Six protons and seven neutrons in the 0f7/2 shell with a Gaussian force: bounds on the lowest I = 9/2, T = 1/2 level

Six protons and seven neutrons occupy one j = 7/2 orbit, a finite basis of 16 states, as in the simplest model of ⁵³Fe on a ⁴⁰Ca core. In MeV,
H = −2 n₀ − 0.78 n₁ − 0.85 n₂ − 1.26 n₃ − 0.05 n₄ − 1.62 n₅ + 0.53 n₆ − 3.9 n₇,
where n_J counts the pairs of angular momentum J = 0, …, 7 (isospin 1 for even J, 0 for odd). The pair energies come, scaled and rounded, from an attraction ∝ exp(−r²/μ²) in even partial waves, and a repulsion half as strong in odd ones, with μ = 1.5 in units of the oscillator length. Bound E, the lowest of the two levels with total spin I = 9/2 and isospin T = 1/2.

Bounds are rounded outwards (lower ones down, upper ones up), and the certificate's collected terms down. Gaps and percentages come from the printed numbers.

⟨H⟩ depends only on the mean n_J ≥ 0, so minimizing it under any conditions that every state obeys bounds E from below. There are 13·12/2 = 78 pairs, so E ≥ 78·(−3.9) = −304.2. Written as a sum over pairs, T² fixes Y = n₀ + n₂ + n₄ + n₆ at T(T + 1)/2 + 3·13·11/8 = 54. Likewise I² fixes X = 2 n₁ + 6 n₂ + 12 n₃ + 20 n₄ + 30 n₅ + 42 n₆ + 56 n₇ at I(I + 1) + 13·11·j(j + 1) = 99/4 + 9009/4 = 2277. These sum rules give −145.40, at n₀ = 445/14, n₆ = 311/14 and n₇ = 24.

The square of the rank-k multipole operator (k = 2, …, 7) can't be negative. Recoupled into pairs, it is G_k = 13 + 2 Σ R_k(J) n_J ≥ 0, with R_k(J) = −8(−1)^J{7/2 7/2 J; 7/2 7/2 k} (a 6j symbol). The isovector one (k ≥ 1) is G′_k = 39 + 2 (Σ_(J even) − 3 Σ_(J odd)) R_k(J) n_J ≥ 0. The three holes form pairs too. In a channel of w = 2J + 1 (singlet) or 3(2J + 1) (triplet) states, reordering the operators counts h_J = n_J + w(1 − 2·13/16) ≥ 0 of them, so n₀ ≥ 15/8, n₁ ≥ 15/8, n₂ ≥ 75/8, n₃ ≥ 35/8, n₄ ≥ 135/8, n₅ ≥ 55/8, n₆ ≥ 195/8 and n₇ ≥ 75/8. The SO(5) quasi-spin Casimir gives n₀ = [(13 − v)(9 − v)/4 + t(t + 1) − 3/4]/8 at seniority v and reduced isospin t. State counting allows (v, t) = (3, 1/2), so n₀ = 15/8.

Of these 22 inequalities the minimum violates 14. Each step imposes the violated one that raises the bound most. Only the closest runners-up are named, and bounds come from the unrounded minima.
1. G′₁ = 39 − (126 n₀ − 354 n₁ + 102 n₂ − 234 n₃ + 46 n₄ − 18 n₅ − 42 n₆ + 294 n₇)/63 is −122 there. Imposing G′₁ ≥ 0 gives E ≥ −88.82, at n₀ ≈ 20.37, n₁ ≈ 8.88, n₆ ≈ 33.63 and n₇ ≈ 15.12. In its place, G₇ (which was −51) would give −100.74, n₀ ≤ 15/8 would give −117.88 and n₅ ≥ 55/8 would give −118.96.
2. Imposing n₀ ≤ 15/8 gives E ≥ −71.81, at n₀ = 15/8, n₁ ≈ 8.88, n₂ ≈ 21.58, n₆ ≈ 30.55 and n₇ ≈ 15.12. In its place, G₃ (which was −67) would give −72.91, G′₇ (which was −43) would give −74.81 and n₄ ≥ 135/8 would give −76.25.
3. Imposing n₅ ≥ 55/8 gives E ≥ −66.46, at n₀ = 15/8, n₁ ≈ 5.57, n₂ ≈ 21.58, n₅ = 55/8, n₆ ≈ 30.55 and n₇ ≈ 11.56. In its place, n₄ ≥ 135/8 would give −67.36.
4. Imposing n₄ ≥ 135/8 gives E ≥ −62.01, at n₀ = 15/8, n₁ ≈ 5.57, n₂ = 721/64, n₄ = 135/8, n₅ = 55/8, n₆ ≈ 23.98 and n₇ ≈ 11.56. In its place, G₃ (which was −26) would give −62.91.
5. Imposing n₆ ≥ 195/8 gives E ≥ −60.66, at n₀ = 15/8, n₁ ≈ 5.83, n₂ = 87/8, n₄ = 135/8, n₅ = 55/8, n₆ = 195/8 and n₇ = 305/27. In its place, n₃ ≥ 35/8 would give −61.59.
6. Imposing n₃ ≥ 35/8 gives E ≥ −60.24, at n₀ = 15/8, n₁ = 163/72, n₂ = 87/8, n₃ = 35/8, n₄ = 135/8, n₅ = 55/8, n₆ = 195/8 and n₇ = 755/72. In its place, G₆ (which was −5.1) would give −60.34.
Now all 22 hold, and G′₁ is no longer tight. For a certificate, subtract the conditions with rounded multipliers, collect terms, and give all 78 pairs the lowest coefficient:
H ≥ H − 1.497 (15/8 − n₀) − 0.7778 h₅ − 1.609 h₄ − 3.46 h₆ − 0.09778 h₃ − 0.1611 (Y − 54) + 0.05778 (X − 2277)
≥ −8.4080 − 0.6641 n₀ − 0.6645 n₁ − 0.6645 n₂ − 0.6645 n₃ − 0.6645 n₄ − 0.6644 n₅ − 0.6644 n₆ − 0.6644 n₇
≥ −8.4080 − 78·0.6645 ≥ −60.24.
Leaving out one group at a time, the linear program falls to −63.09 without the hole pairs and to −62.48 without seniority, and can spare the G′_k, the even-rank G_k or the odd-rank G_k.

Trial states in this sector bound E from above. One of greatest G₂, with n_J ≈ 1.88, 2.16, 10.60, 4.60, 17.14, 6.88, 24.39, 10.37, gives E ≤ −59.73. The best I = 9/2, T = 1/2 vector in 12 determinants (20 ms), with n_J ≈ 1.88, 2.02, 10.70, 4.72, 17.04, 6.90, 24.38, 10.36, gives E ≤ −59.88. The best vector's excess of 0.36 MeV over −60.24 comes from the certificate's terms (multiplier times value in the unrounded state), led by 1.609·0.169 for h₄ (76%), 0.09778·0.343 for h₃ (9%), 3.46·0.00603 for h₆ (6%) and 0.7778·0.0260 for h₅ (6%). The other 3% is rounding and smaller terms.

For O of the form a†a†a† (T1) or a†a†a (T2), the three-body terms of O†O + OO† ≥ 0 cancel, which leaves 37 matrix conditions on the n_J, of size ≤ 8. Step 6 satisfies them all, so they gain nothing.
conditions | E ≥ | gap | time
sum rules | −145.40 | 1930% | <1 ms
linear program | −60.24 | 8.1% | 3 ms
+ T1 | −60.24 | 8.1% | 30 ms
+ T2 | −60.24 | 8.1% | 60 ms
Gaps to the upper bound are shares of the 4.43 MeV spread of the pair energies. So −60.24 ≤ E ≤ −59.88 MeV.

Adding ⟨H⟩ ≤ −59.88 and extremizing each n_J encloses its mean in the true lowest state.
J | linear program
0 | 1.87 to 1.88
1 | 1.87 to 2.34
2 | 10.65 to 10.88
3 | 4.37 to 4.93
4 | 16.87 to 17.10
5 | 6.87 to 7.33
6 | 24.37 to 24.48
7 | 10.22 to 10.49